A ferromagnet with one antiferromagnetic bond on a pentagon

For spins ½, Dᵢⱼ = 1/4 − Sᵢ·Sⱼ projects a pair on its singlet. Up to which K is the polarized state, of energy 0, a ground state?
  (a) H = D₁₂ + D₁₅ + D₂₃ + D₃₄ − K·D₄₅
  (b) H = 3D₁₂ + 3D₁₅ + D₃₄ + D₄₅ − K·D₂₃
  (c) H = 4D₁₂ + 4D₂₃ + 3D₃₄ + 4D₄₅ − K·D₁₅
  (d) H = 3D₁₂ + 3D₁₅ + 3D₂₃ + D₃₄ − K·D₄₅

Bounds are rounded outwards (lower ones down, upper ones up).

(a) By the octopus inequality of Caputo, Liggett and Richthammer, a star of positive couplings obeys Σᵢ JᵢDₖᵢ ≥ Σ JᵢJⱼDᵢⱼ/ΣJ, summed over the pairs of its ends, just as a star of conductances equals a mesh. Remove sites 1, 2 and 3 in turn:
  D₁₂ + D₁₅ ≥ (1/2)D₂₅
  D₂₃ + (1/2)D₂₅ ≥ (1/3)D₃₅
  D₃₄ + (1/3)D₃₅ ≥ (1/4)D₄₅
So H ≥ (1/4 − K)D₄₅, whatever the number of flipped spins.

One flipped spin with amplitudes cᵢ has 2⟨ψ|Dᵢⱼ|ψ⟩ = (cᵢ − cⱼ)². Take the network's voltages, in reverse order: c₄ = 4, c₅ = 0,
  c₃ = (3c₄ + c₅)/4 = 3
  c₂ = (2c₃ + c₅)/3 = 2
  c₁ = (c₂ + c₅)/2 = 1
Then 2⟨ψ|H|ψ⟩ = 1² + 1² + 1² + 1² − 4²K = 4 − 16K. The threshold is exactly K = 1/4 = 0.25.

Subtracting the mean of c leaves this unchanged, and makes the squared norm 30 − 10²/5 = 10. At K = 1, then, the ground-state energy is at least 1/4 − 1 = −3/4 = −0.75 and at most (4 − 16)/(2·10) = −3/5 = −0.6. Numerically (uncertified) it is −0.651.

(b) Remove sites 1, 4 and 5 in turn:
  3D₁₂ + 3D₁₅ ≥ (3/2)D₂₅
  D₃₄ + D₄₅ ≥ (1/2)D₃₅
  (3/2)D₂₅ + (1/2)D₃₅ ≥ (3/8)D₂₃
So H ≥ (3/8 − K)D₂₃.

The voltages are c₂ = 8, c₃ = 0,
  c₅ = (3c₂ + c₃)/4 = 6
  c₄ = (c₃ + c₅)/2 = 3
  c₁ = (c₂ + c₅)/2 = 7
Then 2⟨ψ|H|ψ⟩ = 3·1² + 3·1² + 3² + 3² − 8²K = 24 − 64K. The threshold is exactly K = 3/8 = 0.375.

The squared norm becomes 158 − 24²/5 = 214/5. At K = 1, then, the ground-state energy is at least 3/8 − 1 = −5/8 = −0.625 and at most (24 − 64)/(2·(214/5)) = −50/107 ≤ −0.4672. Numerically it is −0.497.

(c) Remove sites 2, 3 and 4 in turn:
  4D₁₂ + 4D₂₃ ≥ 2D₁₃
  2D₁₃ + 3D₃₄ ≥ (6/5)D₁₄
  (6/5)D₁₄ + 4D₄₅ ≥ (12/13)D₁₅
So H ≥ (12/13 − K)D₁₅.

The voltages are c₁ = 13, c₅ = 0,
  c₄ = (10c₅ + 3c₁)/13 = 3
  c₃ = (3c₄ + 2c₁)/5 = 7
  c₂ = (c₁ + c₃)/2 = 10
Then 2⟨ψ|H|ψ⟩ = 4·3² + 4·3² + 3·4² + 4·3² − 13²K = 156 − 169K. The threshold is exactly K = 12/13 ≈ 0.9231.

The squared norm becomes 327 − 33²/5 = 546/5. At K = 1, then, the ground-state energy is at least 12/13 − 1 = −1/13 ≥ −0.0770 and at most (156 − 169)/(2·(546/5)) = −5/84 ≤ −0.0595. Numerically it is −0.060.

(d) Remove sites 1, 2 and 3 in turn:
  3D₁₂ + 3D₁₅ ≥ (3/2)D₂₅
  3D₂₃ + (3/2)D₂₅ ≥ D₃₅
  D₃₄ + D₃₅ ≥ (1/2)D₄₅
So H ≥ (1/2 − K)D₄₅.

The voltages are c₄ = 6, c₅ = 0,
  c₃ = (c₄ + c₅)/2 = 3
  c₂ = (2c₃ + c₅)/3 = 2
  c₁ = (c₂ + c₅)/2 = 1
Then 2⟨ψ|H|ψ⟩ = 3·1² + 3·1² + 3·1² + 3² − 6²K = 18 − 36K. The threshold is exactly K = 1/2 = 0.5.

The squared norm becomes 50 − 12²/5 = 106/5. At K = 1, then, the ground-state energy is at least 1/2 − 1 = −1/2 = −0.5 and at most (18 − 36)/(2·(106/5)) = −45/106 ≤ −0.4245. Numerically it is −0.434.